Li₃H⁹⁺ as a rhombus: a lower bound from the local energy, built term by term

An electron moves around these fixed nuclei, with positions (x, y, z) in bohr:
  1: charge 1 at (1.15, 0, 0)
  2: charge 3 at (−0.59, 0, 0)
  3: charge 3 at (0.28, 0.5, 0)
  4: charge 3 at (0.28, −0.5, 0)
E is the ground-state energy. In atomic units, without the constant repulsion between the nuclei, H = −∇²/2 + V, where V is the sum over the nuclei of −(charge)/(distance from the nucleus). Write Δ for ∇².
A variational calculation with many Gaussians gives E ≈ −12.795 (computed). The task is to prove a lower bound without a basis set.

Terms that are alike share a coefficient, and are written as sums:
  Σ is over all the nuclei
  Σ_A is over nucleus 1
  Σ_B is over nucleus 2
  Σ_C is over nuclei 3 and 4
  Σ_K is over the pairs (1, 3) and (1, 4), 1.0 apart
  Σ_L is over the pairs (2, 3) and (2, 4), 1.0 apart
  Σ_M is over the pair (3, 4), 1.0 apart
Inside a sum, a is the electron's distance from the first nucleus and b from the second. So |∇a| = 1 and Δa = 2/a, and c = ∇a·∇b is the cosine of the angle between the directions to the two nuclei. Also r² = x² + y² + z².

The local energy of φ = exp(−S) is
  W = Hφ/φ = V + ΔS/2 − |∇S|²/2.
For any state ψ, integration by parts gives ⟨ψ|H − W|ψ⟩ = ∫|∇ψ − ψ∇φ/φ|²/2 ≥ 0, so E ≥ inf W (Barta's inequality). Here S must be finite inside the region. It may have cusps, but no kink across a surface, which would add a delta function to W. W is concave in the coefficients of S, so optimizing them is a convex problem with one constraint for each configuration, and only a few constraints are active. Adding a multiple of f to S changes W at the rate Δf/2 − ∇S·∇f. It can raise the best bound by at most its coefficient times the sum of these rates, weighted by the active constraints' Lagrange multipliers. Limits are for ε → 0⁺. Where W diverges, the constraint is that its leading coefficient is not negative, and the rates are those of that coefficient. The rates use the printed coefficients. Multipliers and optimized values are only computed. The multipliers add up to 1, apart from those where W diverges, and negligible ones are left out. “Proved” means that W ≥ the bound was verified for all configurations by interval arithmetic on boxes, with 1/r as a coordinate far away, and with each pole bounded through its coefficient. Proved bounds are rounded down, and the gaps and their percentages come from the bounds and E as printed.

Start with S = α Σ_A(a) + β Σ_B(a) + γ Σ_C(a), a product of orbitals on all the nuclei. W's poles at the nuclei must not be negative, so α ≥ 1, β ≥ 3 and γ ≥ 3. But far away all the ∇a are parallel, so |∇S|² tends to at least 100, and the best bound is only −50. S needs each cusp only near its own nucleus.

Each new term comes from a scan of simple ones, with additive constants sized from the variational calculation. Every candidate in turn is added, with all the coefficients roughly optimized, and one is picked by how close its bound comes to the computed E, with a penalty for a long formula. The other candidates shown are sampled afterwards, favouring those that gain, but leaving out any that beat it or nearly tie. Pairs of the candidates shown are tried too, though some may be skipped. A pair is kept only if it looks clearly better than those tried that include the term picked and have no tiny coefficient. The search also tries dropping a term that it added earlier, or changing any additive constant in it. These tries are reported only when they are adopted.

Round 1. About 300 candidates are tried for a term δf, including these:
  f = ln(0.1 Σ_A(exp(−2.5a)) + Σ_B(exp(−2.5a)) + Σ_C(exp(−2.5a))).
  f = Σ_L(ln(0.5 + (a − b)²)), Δf = Σ_L(4(a − b)/(a(0.5 + (a − b)²)) − 4(a − b)/(b(0.5 + (a − b)²)) + 4(1 − c)/(0.5 + (a − b)²) + 8(a − b)²(c − 1)/(0.5 + (a − b)²)²).
  f = ln(30 Σ_A(exp(−2.5a)) + Σ_B(exp(−2.5a)) + Σ_C(exp(−2.5a))).
  f = ln(Σ_A(exp(−6a)) + Σ_B(exp(−6a)) + 1.5 Σ_C(exp(−6a))).
  f = 1/Σ(a), for which, with m for the sum, ∇m = Σ((1)∇a), Δm = Σ(2/a) and Δf = 2|∇m|²/m³ − Δm/m².
With all the coefficients optimized again:
  f | best δ | bound
  ln(0.1 Σ_A(exp(−2.5a)) + Σ_B(exp(−2.5a)) + Σ_C(exp(−2.5a))) | −1.3 | −13.3
  Σ_L(ln(0.5 + (a − b)²)) | −0.96 | −19.4
  ln(30 Σ_A(exp(−2.5a)) + Σ_B(exp(−2.5a)) + Σ_C(exp(−2.5a))) | −2.8 | −16.7
  ln(Σ_A(exp(−6a)) + Σ_B(exp(−6a)) + 1.5 Σ_C(exp(−6a))) | −0.37 | −15.3
  1/Σ(a) | −7.6 | −40.0
Keep ln(0.1 Σ_A(exp(−2.5a)) + Σ_B(exp(−2.5a)) + Σ_C(exp(−2.5a))), so that S = α Σ_A(a) + β Σ_B(a) + γ Σ_C(a) + δ ln(0.1 Σ_A(exp(−2.5a)) + Σ_B(exp(−2.5a)) + Σ_C(exp(−2.5a))).
With δ = −1.29, γ = 0.35, β = 0.29 and α = 0.07, E ≥ −13.27 is proved, which leaves a gap of 0.48 to the computed E.
At the optimum, the active constraints are:
  (1) (0.08, 0, 0.34), 0.64 from nuclei 3 and 4: multiplier 0.71
  (2) (0.34, 0.66, 0), 0.17 from nucleus 3: multiplier 0.19
  (3) (−0.71, 0, 0), 0.12 from nucleus 2: multiplier 0.07
  (4) (0.68, 0, 0), 0.47 from nucleus 1: multiplier 0.03

Round 2. About 290 candidates are tried for a term ηf, including these:
  f = (x³ − 3xy²)/(0.2 + r²)³, Δf = −54x³/(0.2 + r²)⁴ + 162xy²/(0.2 + r²)⁴ + 48r²x³/(0.2 + r²)⁵ − 144r²xy²/(0.2 + r²)⁵.
  f = ln(0.1 Σ_A(exp(−4a)) + Σ_B(exp(−4a)) + Σ_C(exp(−4a))).
  f = Σ_L(ln(0.5 + (a − b)²)).
  f = Σ_B(√(0.2 + a²)), Δf = Σ_B(3/√(0.2 + a²) − a²/((0.2 + a²)√(0.2 + a²))).
  f = (x³ − 3xy²)/(0.5 + r²)³, Δf = −54x³/(0.5 + r²)⁴ + 162xy²/(0.5 + r²)⁴ + 48r²x³/(0.5 + r²)⁵ − 144r²xy²/(0.5 + r²)⁵.
With all the coefficients optimized again:
  f | rates at (1), (2), (3), (4) | weighted sum | best η | bound
  (x³ − 3xy²)/(0.2 + r²)³ | −0.64, 4.3, 6.5, −12 | 0.46 | no gain (meaning under about 1% of what is left to gain)
  ln(0.1 Σ_A(exp(−4a)) + Σ_B(exp(−4a)) + Σ_C(exp(−4a))) | 4.3, −6.2, −16, 4.5 | 0.89 | 0.16 | −13.12
  Σ_L(ln(0.5 + (a − b)²)) | 7.6, −4.4, −19, −4.6 | 3.1 | 0.019 | −13.23
  Σ_B(√(0.2 + a²)) | 0.459, −2.30, 2.09, −1.52 | −0.010 | no gain
  (x³ − 3xy²)/(0.5 + r²)³ | −0.060, 4.4, 5.2, −5.8 | 0.98 | 0.032 | −13.24
Keep ln(0.1 Σ_A(exp(−4a)) + Σ_B(exp(−4a)) + Σ_C(exp(−4a))), so that S = α Σ_A(a) + β Σ_B(a) + γ Σ_C(a) + δ ln(0.1 Σ_A(exp(−2.5a)) + Σ_B(exp(−2.5a)) + Σ_C(exp(−2.5a))) + η ln(0.1 Σ_A(exp(−4a)) + Σ_B(exp(−4a)) + Σ_C(exp(−4a))).
With η = 0.16, δ = −1.61, γ = 0.28, β = 0.2 and α = 0.04, E ≥ −13.13 is proved, which leaves a gap of 0.34.
At the optimum, the active constraints are:
  (1) (0.21, 0.25, 0.34), 0.43 from nucleus 3: multiplier 0.8
  (2) (0.328, 0.665, 0), 0.17 from nucleus 3: multiplier 0.14
  (3) (−0.7, 0, 0), 0.11 from nucleus 2: multiplier 0.06

Round 3. About 280 candidates are tried for a term ζf, including these:
  f = ln(Σ(exp(−2.5a))), for which, with m for the sum, ∇m = Σ((−2.5 exp(−2.5a))∇a), Δm = Σ((6.25 − 5/a) exp(−2.5a)) and Δf = Δm/m − |∇m|²/m².
  f = √(0.5 + r²), Δf = 3/√(0.5 + r²) − r²/((0.5 + r²)√(0.5 + r²)).
  f = Σ_A(√(0.5 + a²)), Δf = Σ_A(3/√(0.5 + a²) − a²/((0.5 + a²)√(0.5 + a²))).
  f = Σ_B(a²/(0.5 + a)), Δf = Σ_B(6/(0.5 + a) − 6a/(0.5 + a)² + 2a²/(0.5 + a)³).
  f = Σ_L(1/(a + b)), Δf = Σ_L(−2/(a(a + b)²) − 2/(b(a + b)²) + 4(1 + c)/(a + b)³).
  f = Σ_M(ln(a² + b²)), Δf = Σ_M(12/(a² + b²) − 4a²/(a² + b²)² − 4b²/(a² + b²)² − 8abc/(a² + b²)²).
With all the coefficients optimized again:
  f | rates at (1), (2), (3) | weighted sum | best ζ | bound
  ln(Σ(exp(−2.5a))) | 1.32, −2.09, −9.48 | 0.19 | no gain
  √(0.5 + r²) | 0.54, −1.7, −1.6 | 0.098 | 0.96 | −13.02
  Σ_A(√(0.5 + a²)) | 0.42, −0.31, −3.3 | 0.095 | 0.050 | −13.12
  Σ_B(a²/(0.5 + a)) | 0.068, −2.1, 2.8 | −0.072 | no gain
  Σ_L(1/(a + b)) | 1.1, 3.2, 1.1 | 1.4 | 0.081 | −13.05
  Σ_M(ln(a² + b²)) | 1.15, −5.03, −5.41 | −0.11 | no gain
Keep √(0.5 + r²), so that S = α Σ_A(a) + β Σ_B(a) + γ Σ_C(a) + δ ln(0.1 Σ_A(exp(−2.5a)) + Σ_B(exp(−2.5a)) + Σ_C(exp(−2.5a))) + η ln(0.1 Σ_A(exp(−4a)) + Σ_B(exp(−4a)) + Σ_C(exp(−4a))) + ζ√(0.5 + r²).
With ζ = 1, η = 0.13, δ = −1.713, γ = −0.14, β = −0.17 and α = 0.085, E ≥ −13.03 is proved, which leaves a gap of 0.24.

Round 4. About 280 candidates are tried for a term κf, including these:
  f = Σ_A(1/(0.5 + a²)), Δf = Σ_A(8a²/(0.5 + a²)³ − 6/(0.5 + a²)²).
  f = Σ_A(1/(0.05 + a²)), Δf = Σ_A(8a²/(0.05 + a²)³ − 6/(0.05 + a²)²).
  f = Σ_B(1/(0.5 + a²)), Δf = Σ_B(8a²/(0.5 + a²)³ − 6/(0.5 + a²)²).
  f = ln(Σ_A(exp(−6a)) + 30 Σ_B(exp(−6a)) + Σ_C(exp(−6a))).
With all the coefficients optimized again:
  f | best κ | bound
  Σ_A(1/(0.5 + a²)) | no gain
  Σ_A(1/(0.05 + a²)) | no gain
  Σ_B(1/(0.5 + a²)) | 0.12 | −12.975
  ln(Σ_A(exp(−6a)) + 30 Σ_B(exp(−6a)) + Σ_C(exp(−6a))) | 0.015 | −12.959
Keep ln(Σ_A(exp(−6a)) + 30 Σ_B(exp(−6a)) + Σ_C(exp(−6a))), so that S = α Σ_A(a) + β Σ_B(a) + γ Σ_C(a) + δ ln(0.1 Σ_A(exp(−2.5a)) + Σ_B(exp(−2.5a)) + Σ_C(exp(−2.5a))) + η ln(0.1 Σ_A(exp(−4a)) + Σ_B(exp(−4a)) + Σ_C(exp(−4a))) + ζ√(0.5 + r²) + κ ln(Σ_A(exp(−6a)) + 30 Σ_B(exp(−6a)) + Σ_C(exp(−6a))).
With κ = 0.015, ζ = 1.3, η = 0.22, δ = −2, γ = −0.336, β = −0.31 and α = 0.1, E ≥ −12.964 is proved, which leaves a gap of 0.17.
At the optimum, the active constraints are:
  (1) (0.13, 0.27, 0.43), 0.51 from nucleus 3: multiplier 0.475
  (2) (−0.04, 0.55, 0), 0.32 from nucleus 3: multiplier 0.28
  (3) (0.4, 0.29, 0.28), 0.37 from nucleus 3: multiplier 0.11
  (4) (0.87, 0, 0.12), 0.30 from nucleus 1: multiplier 0.1
  (5) (0.26, 0.53, 0), 0.036 from nucleus 3: multiplier 0.03
  (6) (0.18, 0.59, 0), 0.13 from nucleus 3: multiplier 0.005

Round 5. About 280 candidates are tried for a term νf, including these:
  f = 1/Σ(a).
  f = Σ_L(ln(0.5 + (a − b)²)).
  f = Σ_M((a − b)⁴), Δf = Σ_M(8(a − b)³/a − 8(a − b)³/b + 24(1 − c)(a − b)²).
  f = Σ_M(ln(a + b)), Δf = Σ_M(2/(a(a + b)) + 2/(b(a + b)) − 2(1 + c)/(a + b)²).
With all the coefficients optimized again:
  f | rates at (1), (2), (3), (4), (5), (6) | weighted sum | best ν | bound
  1/Σ(a) | 0.27, 0.24, −0.022, −0.079, −1.8, 0.19 | 0.13 | 0.39 | −12.923
  Σ_L(ln(0.5 + (a − b)²)) | 4.3, 0.91, −1.2, −3.3, −31, −4.7 | 0.88 | 0.016 | −12.953
  Σ_M((a − b)⁴) | 1.6, 0.074, 3.4, 0, −100, −19 | −1.9 | −0.014 | −12.938
  Σ_M(ln(a + b)) | −1.1, −1.1, 0.086, −1.5, 19, 0.45 | −0.40 | −0.087 | −12.931
Keep 1/Σ(a), so that S = α Σ_A(a) + β Σ_B(a) + γ Σ_C(a) + δ ln(0.1 Σ_A(exp(−2.5a)) + Σ_B(exp(−2.5a)) + Σ_C(exp(−2.5a))) + η ln(0.1 Σ_A(exp(−4a)) + Σ_B(exp(−4a)) + Σ_C(exp(−4a))) + ζ√(0.5 + r²) + κ ln(Σ_A(exp(−6a)) + 30 Σ_B(exp(−6a)) + Σ_C(exp(−6a))) + ν/Σ(a).
With ν = 0.4, κ = 0.016, ζ = 1.1, η = 0.2, δ = −1.92, γ = −0.1929, β = −0.2 and α = 0.14, E ≥ −12.927 is proved, which leaves a gap of 0.13.
At the optimum, the active constraints with the largest multipliers, apart from those where W diverges, are:
  (1) (0.11, 0.69, 0), 0.25 from nucleus 3: multiplier 0.24
  (2) (−0.07, 0.68, 0), 0.39 from nucleus 3: multiplier 0.23
  (3) (0.37, 0.23, 0), 0.28 from nucleus 3: multiplier 0.18
  (4) (0.07, 0.23, 0.5), 0.61 from nucleus 3: multiplier 0.14

Round 6. About 270 candidates are tried for a term τf, including these:
  f = ln(Σ_A(exp(−1.5a)) + Σ_B(exp(−1.5a)) + 1.5 Σ_C(exp(−1.5a))).
  f = 1/(0.5 + r²), Δf = 8r²/(0.5 + r²)³ − 6/(0.5 + r²)².
  f = Σ_M(ln(a² + b²)).
  f = Σ_K(ab/(a + b)), Δf = Σ_K(2a/(b(a + b)) + 2b/(a(a + b)) + 2c/(a + b) − 2a(2 + c)/(a + b)² − 2b(2 + c)/(a + b)² + 4ab(1 + c)/(a + b)³).
  f = Σ_B(ln(0.2 + a²)), Δf = Σ_B(6/(0.2 + a²) − 4a²/(0.2 + a²)²).
  f = Σ_M(1/(a² + b²)), Δf = Σ_M(−12/(a² + b²)² + 8a²/(a² + b²)³ + 8b²/(a² + b²)³ + 16abc/(a² + b²)³).
  f = Σ_B(1/(0.5 + a²)).
With all the coefficients optimized again:
  f | best τ | bound
  ln(Σ_A(exp(−1.5a)) + Σ_B(exp(−1.5a)) + 1.5 Σ_C(exp(−1.5a))) | −0.093 | −12.908
  1/(0.5 + r²) | 0.012 | −12.920
  Σ_M(ln(a² + b²)) | no gain
  Σ_K(ab/(a + b)) | 0.043 | −12.918
  Σ_B(ln(0.2 + a²)) | −0.070 | −12.903
  Σ_M(1/(a² + b²)) | −0.0057 | −12.921
  Σ_B(1/(0.5 + a²)) | 0.057 | −12.899
Keep Σ_B(1/(0.5 + a²)), so that S = α Σ_A(a) + β Σ_B(a) + γ Σ_C(a) + δ ln(0.1 Σ_A(exp(−2.5a)) + Σ_B(exp(−2.5a)) + Σ_C(exp(−2.5a))) + η ln(0.1 Σ_A(exp(−4a)) + Σ_B(exp(−4a)) + Σ_C(exp(−4a))) + ζ√(0.5 + r²) + κ ln(Σ_A(exp(−6a)) + 30 Σ_B(exp(−6a)) + Σ_C(exp(−6a))) + ν/Σ(a) + τ Σ_B(1/(0.5 + a²)).
With τ = 0.06, ν = 0.3, κ = 0.013, ζ = 1.15, η = 0.2, δ = −1.927, γ = −0.235, β = −0.152 and α = 0.14, E ≥ −12.902 is proved, which leaves a gap of 0.11.

In all, S = 0.14 Σ_A(a) − 0.152 Σ_B(a) − 0.235 Σ_C(a) − 1.927 ln(0.1 Σ_A(exp(−2.5a)) + Σ_B(exp(−2.5a)) + Σ_C(exp(−2.5a))) + 0.2 ln(0.1 Σ_A(exp(−4a)) + Σ_B(exp(−4a)) + Σ_C(exp(−4a))) + 1.15√(0.5 + r²) + 0.013 ln(Σ_A(exp(−6a)) + 30 Σ_B(exp(−6a)) + Σ_C(exp(−6a))) + 0.3/Σ(a) + 0.06 Σ_B(1/(0.5 + a²))
gives E ≥ −12.902. The gap is 0.84% of the binding energy, −E.